Magnetization steps of spins 1 on a fan of 4 triangles

All 6 sites have spin s = 1. H = Σ J Sᵢ·Sⱼ over 9 bonds:
J = 1 on 1–2, 1–6, 2–3, 2–6, 3–4, 3–6, 4–5, 4–6, 5–6
Bound the lowest energy E(S) of each total spin. With M the total Sᶻ, which M are provably the ground state's in H − hM?

Bounds on E(S) are rounded outwards (lower ones down, upper ones up). Gaps, steps and percentages come from the printed numbers.

The polarized state has E(6) = 9×1 = 9. A magnon Σ uᵢS⁻ᵢ lowers this by ε if εuᵢ = Σⱼ J sⱼ(uᵢ − uⱼ). Here Σⱼ J sⱼ is 2 on {1,5}, 3 on {2,3,4} and 5 on {6}, which leads to ε(ε − 6)(ε² − 5ε + 5)(ε² − 7ε + 11) = 0. The largest ε is 6. With each spin split into 2s spins 1/2, magnons are bosons whose hard cores and SᶻSᶻ repulsion (J > 0) only raise the energy, so E(6 − k) ≥ 9 − 6k, and ε is the saturation field. A mode with this ε has u = 1 on {1…5} and −5 on {6}.

For S = 4, split H − 5M into solvable pieces, whose minima add up to a lower bound. S(A) sums the spins on the sites A, and a ⊗ b → c gives the sizes of two spins and of their sum. M′ is a piece's own M:
  (22/39) S₁·S₂ − (44/39)M′ is least at 1 ⊗ 1 → 1: (22/39)×(−1) − (44/39)×1 = −22/13; likewise S₄·S₅
  (19/78) S₂·S₃ − (19/39)M′ is least at 1 ⊗ 1 → 1: (19/78)×(−1) − (19/39)×1 = −19/26; likewise S₃·S₄
  (4/13) S₂·S(1,3) − (12/13)M′ is least at 1 ⊗ 2 → 2: (4/13)×(−1) − (12/13)×2 = −28/13; likewise S₄·S(3,5)
  (5/13) S₆·S(1,2,5) − (15/13)M′ is least at 1 ⊗ 3 → 2: (5/13)×(−4) − (15/13)×2 = −50/13; likewise S₆·S(1,4,5)
  (1/39) S₆·S(1,3,5) − (1/13)M′ is least at 1 ⊗ 3 → 2: (1/39)×(−4) − (1/13)×2 = −10/39
  (1/26) S₆·S(1,2,3,5) − (2/13)M′ is least at 1 ⊗ 4 → 3: (1/26)×(−5) − (2/13)×3 = −17/26; likewise S₆·S(1,3,4,5)
  (5/78) S(1,2,6)² − (10/39)M′ is least at spin 1: (5/78)×2 − (10/39)×1 = −5/39; likewise S(4,5,6)²
  (35/156) S(2,3,6)² − (35/39)M′ is least at spin 1: (35/156)×2 − (35/39)×1 = −35/78; likewise S(3,4,6)²
Bonds in several pieces get their full J: 22/39 + 4/13 + 5/39 = 1 on 1–2; 2×5/13 + 5/39 + 2×1/26 + 1/39 = 1 on 1–6; 35/78 + 4/13 + 19/78 = 1 on 2–3; 35/78 + 5/13 + 5/39 + 1/26 = 1 on 2–6; 2×35/78 + 2×1/26 + 1/39 = 1 on 3–6 (and bonds equivalent by symmetry). The pieces' fields total 2×15/13 + 44/39 + 12/13 + 10/39 + 2×2/13 + 1/13 = 5 on 1, 5; 15/13 + 44/39 + 12/13 + 35/39 + 19/39 + 10/39 + 2/13 = 5 on 2, 4; 2×12/13 + 2×35/39 + 2×19/39 + 2×2/13 + 1/13 = 5 on 3; 2×15/13 + 2×35/39 + 2×10/39 + 2×2/13 + 1/13 = 5 on 6. Subtract the squares' s(s+1) terms, 45/13. The sum is −2×22/13 − 2×19/26 − 2×28/13 − 2×50/13 − 10/39 − 2×17/26 − 2×5/39 − 2×35/78 − 45/13 = −898/39, so at M = S, E(S) ≥ −898/39 + 5S.

A moment bound minimizes ⟨H⟩ requiring only ⟨O†O⟩ ≥ 0 for spin polynomials O of a given degree (at degree 3, scalars and vectors on connected sites), and that S² acts as S(S+1) in the moments used. From degree 2 it also uses two facts about a sector's lowest state: ⟨[H, Sᵢ·Sⱼ×Sₖ]⟩ = 0, and ⟨[O, [H, O]]⟩ ≥ 0 for O = Σ c Sᵢ·Sⱼ. At S = 4 the sizes are 9 (<0.1 s), 75 (<0.1 s) and 259 (0.3 s) moments. Certified bounds on E(S), with the pieces retuned for each S:
S | multiplets | magnons ≥ | pieces ≥ | degree 1 ≥ | degree 2 ≥ | degree 3 ≥ | trial ≤
5 | 5 | 3.000 | 2.226 | −2.650 | 2.999 | 2.999 | 3.000
4 | 15 | −3.000 | −3.026 | −5.738 | −2.001 | −2.001 | −1.999
3 | 29 | −9.000 | −6.500 | −7.961 | −4.686 | −4.619 | −4.618
2 | 40 | −15.000 | −8.934 | −9.404 | −6.491 | −6.380 | −6.374
1 | 36 | −21.000 | −10.000 | −10.133 | −7.530 | −7.410 | −7.405
0 | 15 | −27.000 | −10.000 | −10.001 | −7.846 | −7.831 | −7.830

Relative to the spectrum's width, about 9 + 7.83 = 16.83, the worst gaps to the trial energies are 114% for magnons (at S = 0), 15% for pieces (at S = 1), 34% for degree 1 (at S = 5), 0.74% for degree 2 (at S = 1) and 0.036% for degree 3 (at S = 2).

M = S is lowest wherever its trial energy − hS is below the lower bound − hS′ of every other spin S′. That proves these steps below saturation:
  M = 0 between h = 0 and −7.41 + 7.83 = 0.42
  M = 1 between h = −7.405 + 7.831 = 0.426 and −6.38 + 7.405 = 1.025
  M = 2 between h = −6.374 + 7.41 = 1.036 and −4.619 + 6.374 = 1.755
  M = 3 between h = −4.618 + 6.38 = 1.762 and −2.001 + 4.618 = 2.617
  M = 4 between h = −1.999 + 4.619 = 2.62 and 3 + 1.999 = 4.999
  M = 5 between h = 3 + 2.001 = 5.001 and 9 − 3 = 6
The widest of these, at 2/3 of the full M, spans 40% of the saturation field.